Exactly solvable pieces for the spin-1/2 Heisenberg model on the J₁–J₂ face-centred cubic lattice, J = (1, 3/4)

Spins 1/2 sit on the infinite J₁–J₂ face-centred cubic lattice. Its 3D cell has one site (A), and A(1,0,0) is A shifted by (1,0,0) cells. Each cell's nine bonds form two symmetry classes:
class 1, J₁ = 1: A–A(1,0,0), A–A(0,1,0), A–A(0,0,1), A–A(1,−1,0), A–A(1,0,1), A–A(0,1,1) (first neighbours, making a connected net)
class 2, J₂ = 3/4: A–A(1,1,1), A–A(1,−1,1), A–A(1,−1,−1) (second neighbours, making separate nets)
H = Σ J Sᵢ·Sⱼ counts each bond once, with ħ = 1. Bound the ground-state energy per site, e.

Decimal bounds are rounded outwards (lower ones down, upper ones up). Gaps and percentages come from the printed numbers.

Let cₖ be the mean of ⟨S·S⟩ over class k. The classes have 6 and 3 bonds per site, so e = 6c₁ + (9/4)c₂. An operator inequality on a small piece, averaged over its symmetry copies, constrains c₁ and c₂ in any state. Minimizing e under such constraints gives a lower bound. A piece's sites are numbered as listed, and a sum of spins shares its letter with its quantum number.

Single bonds allow −3/4 ≤ c₁, c₂ ≤ 1/4, so e ≥ −99/16, with the optimum c = (−3/4, −3/4).

Stars.
(a) On the twelve-arm star {A, A(1,0,0), A(−1,0,0), A(0,1,0), A(0,−1,0), A(0,0,1), A(0,0,−1), A(1,−1,0), A(−1,1,0), A(1,0,1), A(−1,0,−1), A(0,1,1), A(0,−1,−1)}, K = S₂+…+S₁₃ and T = S₁+K give S₁·K = (1/2)T(T+1) − (1/2)K(K+1) − 3/8, with minimum −7/2 at (K, T) = (6, 11/2) (next −3 at (5, 9/2), then −5/2 at (4, 7/2)). Its twelve bonds of class 1 give 12c₁ ≥ −7/2, which the last optimum's −9 violates.
(b) On the 18-arm star {A, A(1,0,0), A(−1,0,0), A(0,1,0), A(0,−1,0), A(0,0,1), A(0,0,−1), A(1,−1,0), A(−1,1,0), A(1,0,1), A(−1,0,−1), A(0,1,1), A(0,−1,−1), A(1,1,1), A(1,−1,1), A(1,−1,−1), A(−1,1,1), A(−1,1,−1), A(−1,−1,−1)}, K = S₂+…+S₁₉ and T = S₁+K give S₁·K = (1/2)T(T+1) − (1/2)K(K+1) − 3/8, with minimum −5 at (K, T) = (9, 17/2) (next −9/2 at (8, 15/2), then −4 at (7, 13/2)). Its twelve class-1 and six class-2 bonds give 12c₁ + 6c₂ ≥ −5, which the last optimum's −27/2 violates.
By (a) and (b), e = (1/8)(12c₁) + (3/8)(12c₁ + 6c₂) ≥ −7/16 − 15/8 = −37/16, now at c = (−7/24, −1/4).

Simplices.
(c) On the 5-site simplex {A, A(1,0,0), A(0,0,−1), A(1,−1,0), A(0,−1,−1)}, T = S₁+…+S₅ gives (the sum of all pairs' products among S₁, S₂, S₃, S₄, S₅) = (1/2)T(T+1) − 15/8, with minimum −3/2 at T = 1/2 (next 0 at 3/2, then 5/2 at 5/2). Its bonds 1–2, 1–3, 1–4, 1–5, 2–3, 2–4, 3–5, 4–5 (class 1) and 2–5, 3–4 (class 2) give 8c₁ + 2c₂ ≥ −3/2, which the last optimum's −17/6 violates.
The new optimum also rests on a piece of an earlier kind.
(d) On the six-arm star {A, A(1,1,1), A(1,−1,1), A(1,−1,−1), A(−1,1,1), A(−1,1,−1), A(−1,−1,−1)}, K = S₂+…+S₇ and T = S₁+K give S₁·K = (1/2)T(T+1) − (1/2)K(K+1) − 3/8, with minimum −2 at (K, T) = (3, 5/2) (next −3/2 at (2, 3/2), then −1 at (1, 1/2)). Its six bonds of class 2 give 6c₂ ≥ −2, which the last optimum's −3/2 satisfies.
By (d) and (c), e = (1/8)(6c₂) + (3/4)(8c₁ + 2c₂) ≥ −1/4 − 9/8 = −11/8, now at c = (−5/48, −1/3).

Complete multipartite pieces.
(e) On the square pyramid {A(1,0,0), A, A(2,0,0), A(1,1,1), A(1,−1,−1)}, K = S₂+S₃, L = S₄+S₅ and T = S₁+K+L give S₁·K + S₁·L + K·L = (1/2)T(T+1) − (1/2)L(L+1) − (1/2)K(K+1) − 3/8, with minimum −2 at (K, L, T) = (1, 1, 1/2) (next −1 at (0, 1, 1/2)), up to swapping like groups of sites. Its bonds 1–2, 1–3, 1–4, 1–5 (class 1) and 2–4, 2–5, 3–4, 3–5 (class 2) give 4c₁ + 4c₂ ≥ −2, which the last optimum's −7/4 satisfies.
They gain nothing, as c = (−5/48, −1/3) still satisfies all 13 inequalities kept for these pieces. The others aren't listed here.

Pieces with weighted inner bonds gain nothing, as c = (−5/48, −1/3) still satisfies all 120 inequalities kept for these pieces, which aren't listed here.

Trial states give upper bounds.
Put A up, reversing with each step along the third axis. Then 3 of 6 and 3 of 3 bonds are antiparallel, so c = (0, −1/4) and e ≤ −9/16 = −0.5625.
On each antiparallel bond, with i up and j down, now apply exp(−2iθ SˣᵢSʸⱼ), and write s = sin θ, u = cos θ. These gates commute, and a partner of spin S shortens a site's mean spin by u^(2S). Summing 2S over a site's partners gives m = 12. With g = uᵐ⁻¹, a gated bond's ⟨S·S⟩ is multiplied by gᵢgⱼ + s(gᵢ + gⱼ), and any other's by u^(2S) for each partner that its ends don't share:
  c₁ = (1/8)u¹² − (1/8)u²² − (1/4)su¹¹
  c₂ = −(1/4)u²² − (1/2)su¹¹
At s = 0.12, c ≈ (−0.01968, −0.26853) and e ≤ −0.7222.

Each row keeps the pieces above it, except in the last column. Gaps run from the exact fractions above to the −0.7222 of the gated state, relative to its magnitude.
pieces added | inequalities kept for these pieces (the strongest for each left side) | e ≥ | gap | e ≥ from these and single bonds
single bonds | 4 | −6.1875 | 757% | −6.1875
stars | 4 | −2.3125 | 220% | −2.3125
simplices | 4 | −1.3750 | 90% | −1.6875
complete multipartite pieces | 13 | −1.3750 | 90% | −1.6875
pieces with weighted inner bonds | 120 | −1.3750 | 90% | −1.4375
The last column also rests on:
  7c₁ + 2c₂ ≥ −7/4, from equal weights on the triangular bipyramid {A(0,1,0), A(1,0,1), A(0,1,1), A, A(1,0,0)}
  7c₁ + 4c₂ ≥ −9/4, from weights 3 (1–2) and 1 (1–3, 1–4, 1–5, 1–6, 2–3, 2–4, 2–5, 2–6) on the 6-site piece {A, A(1,0,0), A(0,1,1), A(0,−1,−1), A(1,1,1), A(1,−1,−1)}
  16c₁ + 4c₂ ≥ −3, from weights 2 (3–4, 3–5, 3–6, 4–5, 4–6, 5–6) and 1 (1–3, 1–4, 1–5, 1–6, 2–3, 2–4, 2–5, 2–6) on the 6-site piece {A, A(1,0,0), A(0,1,0), A(1,0,1), A(0,1,1), A(1,1,1)}
  for simplices, e = (3/4)c₂ + (3/4)(8c₁ + 2c₂) ≥ −9/16 − 9/8 = −27/16
  for complete multipartite pieces, e = (3/16)(4c₁ + 4c₂) + (3/4)(7c₁ + 2c₂) ≥ −3/8 − 21/16 = −27/16
  for pieces with weighted inner bonds, e = (1/3)(7c₁ + 4c₂) + (11/48)(16c₁ + 4c₂) ≥ −3/4 − 11/16 = −23/16
Of the inequalities kept in all rows together, 133 aren't printed above, as no bound in the table needs them.

So −1.3750 ≤ e ≤ −0.7222. The gated state leaves slack 0.3888 in (d) and 0.8055 in (c). Multiplied by 1/8 and 3/4, that is 7% and 93% of the gap of 0.6528. With e ≤ −0.7222, single bonds and the lettered inequalities force −0.250 ≤ c₁ ≤ 0.005; c₂ ≥ −0.334.

Varying J₂ alone also uses:
  11c₁ ≥ −9/4, from weights 3 (1–2) and 1 (1–3, 1–4, 1–5, 1–6, 2–3, 2–4, 2–5, 2–6) on the 6-site piece {A, A(1,0,0), A(0,1,0), A(0,0,−1), A(1,−1,0), A(1,0,1)}
  96c₁ + 18c₂ ≥ −33/2, from weights 7 (1–2, 1–3, 2–3, 5–6, 5–7, 6–7) and 6 (1–4, 1–5, 1–6, 1–7, 2–4, 2–5, 2–6, 2–7, 3–4, 3–5, 3–6, 3–7) on the 7-site piece {A, A(1,0,0), A(0,1,0), A(0,0,−1), A(1,0,1), A(0,1,1), A(1,1,1)}
The bound is then a broken line:
J₂ | optimal c | e ≥
0 to 3/8 | (−9/44, 23/132) | −27/22 + (23/44)J₂
3/8 to 1/2 | (−1/8, −1/4) | −3/4 − (3/4)J₂
1/2 to 2 | (−5/48, −1/3) | −5/8 − J₂